Rydberg blockade on a king's graph with vacancies (11 atoms), at detuning Δ = 1

11 atoms sit on a square grid of spacing 1 (dots are empty):
  1  .  2  3  4
  .  5  .  6  7
  8  9  . 10 11
A radius of 1.6 blockades 18 pairs: 1–5, 2–3, 2–5, 2–6, 3–4, 3–6, 3–7, 4–6, 4–7, 5–8, 5–9, 6–7, 6–10, 6–11, 7–10, 7–11, 8–9, 10–11. No such pair may be doubly excited. In units of half the Rabi frequency, H = −Σ σˣᵢ − Δk on the allowed configurations, where k counts excited atoms and Δ = 1. Bound the lowest energy E₀.

Bounds, including those on Hψ/ψ, ⟨k⟩ and the cliques' levels, are rounded outwards (lower ones down, upper ones up). Widths come from the printed bounds.

Keeping the blockade only inside the cliques {1}, {2,3}, {4}, {5,8,9}, {6,7,10,11} enlarges the space, which can only lower the energy. Each clique is then a superatom whose drive grows as √size, with lowest level −(1 + √(1 + 4×4))/2 > −2.562, −(1 + √(1 + 4×3))/2 > −2.303, −(1 + √(1 + 4×2))/2 = −2 and −(1 + √(1 + 4×1))/2 > −1.619, so E₀ ≥ −2.562 − 2.303 − 2 − 2×1.619 = −10.103.

Off-diagonal elements are ≤ 0, so E₀ ≥ min Hψ/ψ for any ψ > 0 (Barta). The N(k) configurations with k excitations leave at most F(k) atoms free to be excited. Take ψ = 0.9ᵏ. Then Hψ/ψ (last column) is lowest for an excited set that leaves the most free:
k | N | such a set | its free atoms | F | −k/0.9 − k − 0.9F ≥
0 | 1 | {} | {1…11} | 11 | −9.9
1 | 11 | {1} | {2,3,4,6…11} | 9 | −10.22
2 | 37 | {1,8} | {2,3,4,6,7,10,11} | 7 | −10.53
3 | 44 | {1,2,4} | {8,9,10,11} | 4 | −9.94
4 | 22 | {1,2,4,8} | {10,11} | 2 | −10.25
5 | 4 | {1,2,4,8,10} | {} | 0 | −10.56
So this ψ gives E₀ ≥ −10.56. From above, ψ = 1.3ᵏ weights the rows by N×1.69ᵏ ≈ 1, 18.6, 106, 212, 179, 55.1. The unrounded weights give ⟨k⟩ ≥ 3.251, so E₀ ≤ −(1 + 2/1.3)⟨k⟩ ≤ −8.25.

Now let ψ be any function of k. Barta gives E₀ ≥ −10.22 if every ratio r(k) = ψ(k+1)/ψ(k) has F(k)r(k) ≤ 10.22 − k − k/r(k−1). Rounding each down:
  r(0) = 10.22/11 → 0.929
  r(1) = (10.22 − 1 − 1/0.929)/9 → 0.904
  r(2) = (10.22 − 2 − 2/0.904)/7 → 0.858
  r(3) = (10.22 − 3 − 3/0.858)/4 → 0.93
  r(4) = (10.22 − 4 − 4/0.93)/2 → 0.959
and finally 10.22 − 5 − 5/0.959 ≈ 0.0062 ≥ 0. This is a tridiagonal eigenproblem with squared off-diagonals (k+1)F(k) = 11, 18, 21, 16, 10. Rayleigh's upper bound replaces F(k) by its mean (k+1)N(k+1)/N(k), giving 11, 2²×37/11 ≈ 13.5, 3²×44/37 ≈ 10.7, 4²×22/44 ≈ 8.00, 5²×4/22 ≈ 4.55.

Or each excited atom brings its own factor:
atoms | neighbours | factor | true occupation ≈
1 | 1: {5} | 1.39 | 0.72
8, 9 | 8: {5,9} | 0.99 | 0.33
2 | 2: {3,5,6} | 1.35 | 0.67
4 | 4: {3,6,7} | 1.3 | 0.64
10, 11 | 10: {6,7,11} | 0.96 | 0.32
3 | 3: {2,4,6,7} | 0.4 | 0.02
5 | 5: {1,2,8,9} | 0.37 | 0.002
7 | 7: {3,4,6,10,11} | 0.36 | 0.02
6 | 6: {2,3,4,7,10,11} | 0.22 | 0.002
Of the 119 configurations, none is worse than the first of these three:
  none excited, all free: −1.39 − 1.35 − 0.4 − 1.3 − 0.37 − 0.22 − 0.36 − 2×0.99 − 2×0.96 ≥ −9.290
  {6} excited, {1,5,8,9} free: −1 − 1/0.22 − 1.39 − 0.37 − 2×0.99 ≥ −9.286
  {3,10} excited, {1,5,8,9} free: −2 − 1/0.4 − 1/0.96 − 1.39 − 0.37 − 2×0.99 ≥ −9.282
So E₀ ≥ −9.290, against −10.56 with one factor.

Barta's and Rayleigh's bounds, each optimized separately, with parameters counted after symmetry and widths relative to the 3.9505 that driving provably gains below −5:
  ψ(k), from the two tridiagonal eigenvalues (5 parameters): [−10.2172, −8.3250], 48%
  a factor per excited atom (9 parameters): [−9.2809, −8.9452], 8.5%
  × a function of k (13 parameters): [−9.1252, −8.9468], 4.5%
  × a factor per free atom (18 parameters): [−8.9655, −8.9503], 0.38%
  × pair factors at distance 2 in the blockade graph (25 parameters): [−8.9540, −8.9504], 0.091%
  eigenvector (all 119 configurations): [−8.9506, −8.9505]

Elsewhere ψ(k) gives [−2.48, −2.26] at Δ = −4, [−7.43, −5.86] at Δ = 0, [−13.76, −12.04] at Δ = 2 and [−100.50, −100.22] at Δ = 20. For large Δ the ends approach −5Δ − 10/Δ and −5Δ − 4.55/Δ.